Glauber dynamics of the Ising antiferromagnet in a field on the diamond lattice

Every site of the diamond lattice (each site has 4 neighbours) has a spin + or −. A configuration's weight has a factor 1/2 per bond with equal spins and 5 per +. At rate 1 each site is redrawn given the rest. Bound the generator's least nonzero decay rate Δ, for all large periodic systems whose sides are multiples of 6 cells.

All bounds and ranges are rounded outwards (lower limits down, upper ones up). The percentage width comes from the printed bounds.

Dobrushin's bound. A one-site difference between two coupled copies heals at rate 1. It spreads to a neighbour no faster than its influence, the total variation by which it changes that neighbour's law. So Δ ≥ 1 − Σ influence. Throughout, outside neighbours are treated as independent, even if shared or adjacent, which only adds cases. A site's law, as one neighbour (the partner) changes, with one row for each value of its odds:
other neighbours | odds +:− without the partner | P(+) if the partner is +, − | influence
+++ | 5:8 | 5/21, 5/9 | 20/63
++− | 5:2 | 5/9, 5/6 | 5/18
+−− | 10:1 | 5/6, 20/21 | 5/42
−−− | 40:1 | 20/21, 80/81 | 20/567
Here 1 − (4·20/63) is −17/63, so it fails.

Pairs. Minus the generator is a sum H of projectors hₓ = 1 − (conditional average over site x), which commute unless adjacent, so H² ≥ H + Σ{h,h′} over bonds. Also {h,h′} ≥ −c(h + h′), with c the two sites' maximal correlation given the rest. The largest distinct values:
their odds without each other | joint weights | c²
5:8, 5:8 | [[25,80], [80,64]] | 4800²/(105·144·105·144) = 400/3969
So the largest c equals the largest influence, and this gains nothing on Dobrushin.

Clusters. A semidefinite program shares the products in H² among the bonds and the connected sets of k sites, so that each set's Σb{h,h′} + Σah is ≥ 0 for every boundary. Then Δ ≥ 1 − Σa, summed over the sets that contain a site.
k | shapes | boundary cases | Δ ≥ (each a constant) | Δ ≥ (each a depends on the neighbours) | unknowns in the latter | seconds
2 | 1 | 10 | fails (≈ −0.27) | fails (≈ −0.052) | 8 | 0.01
3 | 1 | 40 | fails (≈ −0.22) | fails (≈ −0.0083) | 27 | 0.06
4 | 2 | 128 | fails (≈ −0.11) | 0.0143 | 50 | 0.9
5 | 3 | 519 | fails (≈ −0.026) | 0.0323 | 105 | 29
Without the positive products of non-neighbours, k = 5 gives none.

Upper bound. Δ ≤ ⟨H²⟩/⟨H⟩ for any test function. Take Σεₓuₓ, with u = 1, −1 on +, − and ε alternating in sign. With dₓ = hₓuₓ, the ratio is 1 + 2Σ_bonds Re(ε*ε′)⟨dd′⟩/Σ_sites |ε|²⟨d²⟩. Each average lies between its extremes over all boundary conditions of a surrounding patch:
patch | ⟨d²⟩ | ⟨dd′⟩ | Δ ≤
8 sites (0.01 s) | 0.287 to 0.856 | 0.051 to 0.269 | 0.762
10 sites (0.01 s) | 0.292 to 0.847 | 0.051 to 0.266 | 0.760
14 sites (0.02 s) | 0.301 to 0.815 | 0.056 to 0.254 | 0.726
20 sites (0.8 s) | 0.32 to 0.784 | 0.061 to 0.234 | 0.689
Per cell, the last is 1 + (−8·0.061)/(2·0.784). So 0.0323 ≤ Δ ≤ 0.689, a width of 95% of the upper bound.